Density-matrix bounds for methylborane (CH₃BH₂) as the B–C bond stretches, (4e, 5o)

The model geometry is Cs, with these bond lengths in Å: B–C 1.56; B–H1, B–H2 1.21; C–H3 1.11; C–H4, C–H5 1.10. Angles: H3–C–B 104°, H4–C–B 115°, H1–B–C 121°. Dihedrals: H3–C–B–H1 88°, H4–C–B–H1 −27°, H5–C–B–H1 −157°. From there B–C is set to r = 1.3, 1.56, 1.9, 2.3, 2.7, 3.1 and 3.9 Å, the pieces moving rigidly. At each point H is the Coulomb Hamiltonian of 4 electrons in the 5 natural orbitals of a ¹A′ CASSCF/cc-pVDZ solution, with 6 inner orbitals (4 a′, 2 a″) kept full. This finite model is defined by its integrals in double precision, and its lower bounds say nothing about the continuum.

Orbitals at 1.56 Å (Cs labels; main atomic weights; outer means beyond the valence shells):
1 (a′): σ(B–C); C 2p 42%, B 2p 30%
2 (a′): σ(C–H3); C 2p 51%, H3 1s 41%
3 (a′): σ*(C–H3); H3 1s 53%, C 2p 33%
4 (a′): σ*(B–C); B 2p 30%, C 2p 28%, B 2s 24%
5 (a′): partly outer

E(r) is H's lowest singlet eigenvalue, in millihartree (mEh) from −65.446 hartree. The correlation energy will mean its depth below the restricted Hartree–Fock solution of H that is reached from Φ, the closed-shell determinant of these orbitals with most weight in that state. How do the lower bounds hold up along this path, and do MP2 or coupled cluster fall below them?

Energy bounds are rounded outwards (lower ones down, upper ones up), and MP2, CCSD and CCSD(T) energies towards E. The bounds' gaps, and the percentages that follow, come from the printed numbers.

⟨H⟩ is linear in the one- and two-electron density matrices (the moments), so its minimum under conditions that every state obeys is a lower bound, here certified in interval arithmetic. The minimizing moments are called the optimum. With annihilators a, occupations n = a†a and their total N, ⟨B†B⟩ ≥ 0 for any linear combination B of monomials aa (D), a†a† (Q) or a†a (G). For aaa (T1) or a†aa (T2), the three-electron terms cancel in ⟨B†B + BB†⟩ ≥ 0. The moments are spin-invariant, and obey the sum rules ⟨X(N − 4)⟩ = ⟨XS_z⟩ = 0 for X = 1 or a†a.

Full CI gives the trial state Ψ (¹A′), which is numerically exact, so the gaps below are the lower bounds' own slack.
r | natural occupations | weight of Φ | correlation energy | E ≤
1.3 Å | 1.99 1.97 0.02 0.01 0.01 | 0.98 | 34.7 | 20.659
1.56 Å | 1.99 1.97 0.02 0.01 0.01 | 0.98 | 38.6 | −38.665
1.9 Å | 1.97 1.97 0.03 0.02 0.01 | 0.97 | 46.0 | −13.065
2.3 Å | 1.97 1.91 0.09 0.02 0.01 | 0.94 | 58.7 | 40.502
2.7 Å | 1.97 1.80 0.20 0.02 0.01 | 0.89 | 77.9 | 82.639
3.1 Å | 1.98 1.61 0.39 0.02 0.00 | 0.80 | 105 | 107.896
3.9 Å | 1.98 1.26 0.74 0.02 0.00 | 0.62 | 165 | 124.699

Lower bounds, with each gap as a share of the correlation energy:
r | DQ | DQG | DQG+T1 | DQG+T1+T2
1.3 Å | −22.6 (125%) | 19.241 (4.1%) | 20.451 (0.60%) | 20.651 (0.023%)
1.56 Å | −90.0 (133%) | −40.486 (4.7%) | −38.938 (0.71%) | −38.682 (0.044%)
1.9 Å | −72.6 (129%) | −15.10 (4.4%) | −13.405 (0.74%) | −13.081 (0.035%)
2.3 Å | −22.3 (107%) | 38.31 (3.7%) | 40.099 (0.69%) | 40.489 (0.022%)
2.7 Å | 20.1 (80%) | 80.45 (2.8%) | 82.183 (0.59%) | 82.630 (0.012%)
3.1 Å | 44.9 (60%) | 105.86 (1.9%) | 107.411 (0.46%) | 107.889 (0.0067%)
3.9 Å | 60.3 (39%) | 123.109 (0.96%) | 124.242 (0.28%) | 124.695 (0.0024%)
mean seconds | 0.02 | 0.03 | 0.05 | 0.3

Next is the DQG optimum, uncertified. An eigenvalue is the least value of a condition's mean square over B with coefficients of norm 1 (– if above −10⁻⁵).
r | DQG gap | largest difference from Ψ's occupations | T1 eigenvalue | T2 eigenvalue | gap closed by T1
1.3 Å | 1.418 | 0.0021 | −0.0019 | −0.0024 | 85%
1.56 Å | 1.821 | 0.0024 | −0.0020 | −0.0027 | 85%
1.9 Å | 2.035 | 0.0023 | −0.0023 | −0.0033 | 83%
2.3 Å | 2.192 | 0.0034 | −0.0030 | −0.0047 | 82%
2.7 Å | 2.189 | 0.0022 | −0.0030 | −0.0051 | 79%
3.1 Å | 2.036 | 0.0018 | −0.0033 | −0.0057 | 76%
3.9 Å | 1.590 | 0.0057 | −0.0035 | −0.0069 | 71%

At 1.56 Å, Ψ has the leading weights |22000⟩ 0.980, |20200⟩ 0.0077, |02020⟩ 0.0046 (digits are occupations of that point's natural orbitals, in order). The DQG optimum violates T2, for example on orbitals 1 [σ(B–C)], 2 [σ(C–H3)], 4 [σ*(B–C)] and 5 [partly outer]. Take B₁ = a†₂↓a₅↑a₁↑ and B₂ = a†₅↓a₅↑a₄↑ (braces are anticommutators).
rounded mean of | Ψ | DQG
{B₁†, B₁} = n₁↑(1−n₂↓)n₅↑ + (1−n₁↑)n₂↓(1−n₅↑) = n₂↓ − n₁↑n₂↓ + n₁↑n₅↑ − n₂↓n₅↑ | 0.0082 | 0.0070
{B₂†, B₂} = n₄↑n₅↑(1−n₅↓) + (1−n₄↑)(1−n₅↑)n₅↓ | 0.0008 | 0.0002
{B₁†, B₂} = [n₅↑ + (1−n₅↑)]a†₁↑a†₅↓a₄↑a₂↓ = a†₁↑a†₅↓a₄↑a₂↓ | 0.0022 | 0.0025
In the last column the cross term's size exceeds the Cauchy–Schwarz limit √(0.0070×0.0002) = 0.0012. For B = B₁ − 2B₂, ⟨B†B + BB†⟩ = 0.0070 + 4×0.0002 − 4×0.0025 = −0.0022, against 0.0026 in Ψ. Alone, this 2×2 block gives E ≥ −40.370, closing 6.4% of the gap.

That optimum also violates T1, for example on orbitals 1 [σ(B–C)], 2 [σ(C–H3)], 3 [σ*(C–H3)] and 5 [partly outer]. Take B₁ = a₅↑a₃↓a₃↑, B₂ = a₅↑a₂↓a₂↑ and B₃ = a₅↑a₂↓a₁↑.
rounded mean of | Ψ | DQG
{B₁†, B₁} = n₃↑n₃↓n₅↑ + (1−n₃↑)(1−n₃↓)(1−n₅↑) = 1 − n₃↑ − n₃↓ − n₅↑ + n₃↑n₃↓ + n₃↑n₅↑ + n₃↓n₅↑ | 0.98576 | 0.98633
{B₂†, B₂} = n₂↑n₂↓n₅↑ + (1−n₂↑)(1−n₂↓)(1−n₅↑) | 0.00842 | 0.00834
{B₃†, B₃} = n₁↑n₂↓n₅↑ + (1−n₁↑)(1−n₂↓)(1−n₅↑) | 0.00180 | 0.00253
{B₁†, B₂} = [n₅↑ + (1−n₅↑)]a†₃↑a†₃↓a₂↓a₂↑ = a†₃↑a†₃↓a₂↓a₂↑ | −0.08729 | −0.09055
{B₁†, B₃} = [n₅↑ + (1−n₅↑)]a†₃↑a†₃↓a₂↓a₁↑ = a†₃↑a†₃↓a₂↓a₁↑ | −0.01321 | −0.01485
{B₂†, B₃} = [n₂↓n₅↑ − (1−n₂↓)(1−n₅↑)]a†₂↑a₁↑ = −(1 − n₂↓ − n₅↑)a†₂↑a₁↑ | 0.00045 | 0.00024
For B = B₁ + 9B₂ + 4B₃, the last column gives ⟨B†B + BB†⟩ = 0.98633 + 81×0.00834 + 16×0.00253 − 18×0.09055 − 8×0.01485 + 72×0.00024 = −0.02907, against 0.05208 in Ψ. Alone, this 3×3 block gives E ≥ −40.435, closing 2.8% of the gap.

At 2.3 Å, where the DQG gap is largest in mEh, Ψ has the leading weights |22000⟩ 0.944, |20200⟩ 0.041, |02020⟩ 0.0079. The DQG optimum violates T2, for example on orbitals 1 [σ(C–H3)], 2 [σ(B–C)], 3 [σ*(B–C)] and 4 [σ*(C–H3)]. Take B₁ = a†₃↓a₄↑a₃↑ and B₂ = a†₁↓a₃↑a₂↑.
rounded mean of | Ψ | DQG
{B₁†, B₁} = n₃↑(1−n₃↓)n₄↑ + (1−n₃↑)n₃↓(1−n₄↑) = n₃↓ − n₃↑n₃↓ + n₃↑n₄↑ − n₃↓n₄↑ | 0.0009 | 0.0003
{B₂†, B₂} = (1−n₁↓)n₂↑n₃↑ + n₁↓(1−n₂↑)(1−n₃↑) | 0.0003 | 0.0000
{B₁†, B₂} = −[n₃↑ + (1−n₃↑)]a†₁↓a†₄↑a₃↓a₂↑ = −a†₁↓a†₄↑a₃↓a₂↑ | 0.0002 | 0.0011
In the last column B₂ has a mean square of about zero, which by Cauchy–Schwarz leaves no room for such a cross term. For B = B₁ − B₂, ⟨B†B + BB†⟩ = 0.0003 + 0.0000 − 2×0.0011 = −0.0019, against 0.0008 in Ψ. Alone, this 2×2 block gives E ≥ 38.39, closing 3.6% of the gap.

That optimum also violates T1, for example on orbitals 1 [σ(C–H3)], 4 [σ*(C–H3)] and 5 [outer]. Take B₁ = a₅↓a₅↑a₄↑ and B₂ = a₄↑a₁↓a₁↑.
rounded mean of | Ψ | DQG
{B₁†, B₁} = n₄↑n₅↑n₅↓ + (1−n₄↑)(1−n₅↑)(1−n₅↓) = 1 − n₄↑ − n₅↑ − n₅↓ + n₄↑n₅↑ + n₄↑n₅↓ + n₅↑n₅↓ | 0.9866 | 0.9864
{B₂†, B₂} = n₁↑n₁↓n₄↑ + (1−n₁↑)(1−n₁↓)(1−n₄↑) | 0.0026 | 0.0022
{B₁†, B₂} = [n₄↑ + (1−n₄↑)]a†₅↑a†₅↓a₁↓a₁↑ = a†₅↑a†₅↓a₁↓a₁↑ | −0.0476 | −0.0515
In the last column the cross term's size exceeds the Cauchy–Schwarz limit √(0.9864×0.0022) = 0.0466. For B = B₁ + 16B₂, ⟨B†B + BB†⟩ = 0.9864 + 256×0.0022 − 32×0.0515 = −0.0984, against 0.1290 in Ψ. Alone, this 2×2 block gives E ≥ 38.38, closing 3.2% of the gap.

At 3.9 Å, Ψ has the leading weights |22000⟩ 0.620, |20200⟩ 0.367, |02020⟩ 0.0054. The DQG optimum violates T2, for example on orbitals 1 [σ(C–H3)], 2 [σ(B–C)] and 3 [σ*(B–C)]. Take B₁ = a†₂↓a₃↑a₂↑ and B₂ = a†₁↓a₂↑a₁↑.
rounded mean of | Ψ | DQG
{B₁†, B₁} = n₂↑(1−n₂↓)n₃↑ + (1−n₂↑)n₂↓(1−n₃↑) = n₂↓ − n₂↑n₂↓ + n₂↑n₃↑ − n₂↓n₃↑ | 0.0010 | 0.0003
{B₂†, B₂} = n₁↑(1−n₁↓)n₂↑ + (1−n₁↑)n₁↓(1−n₂↑) | 0.0004 | 0.0002
{B₁†, B₂} = −[n₂↑ + (1−n₂↑)]a†₁↓a†₃↑a₂↓a₁↑ = −a†₁↓a†₃↑a₂↓a₁↑ | 0.0000 | 0.0013
In the last column the cross term's size exceeds the Cauchy–Schwarz limit √(0.0003×0.0002) = 0.0002. For B = B₁ − B₂, ⟨B†B + BB†⟩ = 0.0003 + 0.0002 − 2×0.0013 = −0.0021, against 0.0014 in Ψ. Alone, this 2×2 block, the better of two tried, gives E ≥ 123.140, closing 1.9% of the gap.

MP2, CCSD (iterated from the CISD amplitudes) and CCSD(T) are floating-point values for the same H, on the restricted Hartree–Fock solution that Φ relaxes to. A value below a lower bound is marked with the first rung that shows it. Unmarked values lie above E.
r | HOMO–LUMO gap (hartree) | MP2 | CCSD | CCSD(T)
1.3 Å | 1.05 | 29.3 | 20.768 | 20.689
1.56 Å | 1.06 | −28.6 | −38.550 | −38.630
1.9 Å | 0.92 | 0.3 | −12.939 | −13.017
2.3 Å | 0.63 | 60.5 | 40.673 | 40.583
2.7 Å | 0.46 | 113.4 | 82.90 | 82.767
3.1 Å | 0.34 | 153.3 | 108.31 | 108.041
3.9 Å | 0.22 | 191.3 | 125.53 | 124.505 < DQG+T1+T2
CCSD(T) is below this H's exact energy at 3.9 Å, by at least 124.695 − 124.505 = 0.19 mEh (0.12% of the correlation energy).

One point's lower bound and another's upper bound enclose E(3.9 Å) − E(1.56 Å), which the trial energies put at 163.364.
conditions | at least | at most | width over that
DQG | 123.109 − (−38.665) = 161.774 | 124.699 − (−40.486) = 165.185 | 2.1%
DQG+T1 | 124.242 − (−38.665) = 162.907 | 124.699 − (−38.938) = 163.637 | 0.45%
DQG+T1+T2 | 124.695 − (−38.665) = 163.36 | 124.699 − (−38.682) = 163.381 | 0.013%
DQG proves that 1.56 Å is the lowest of these points in this orbital space, whereas DQ cannot rule out 1.9 Å.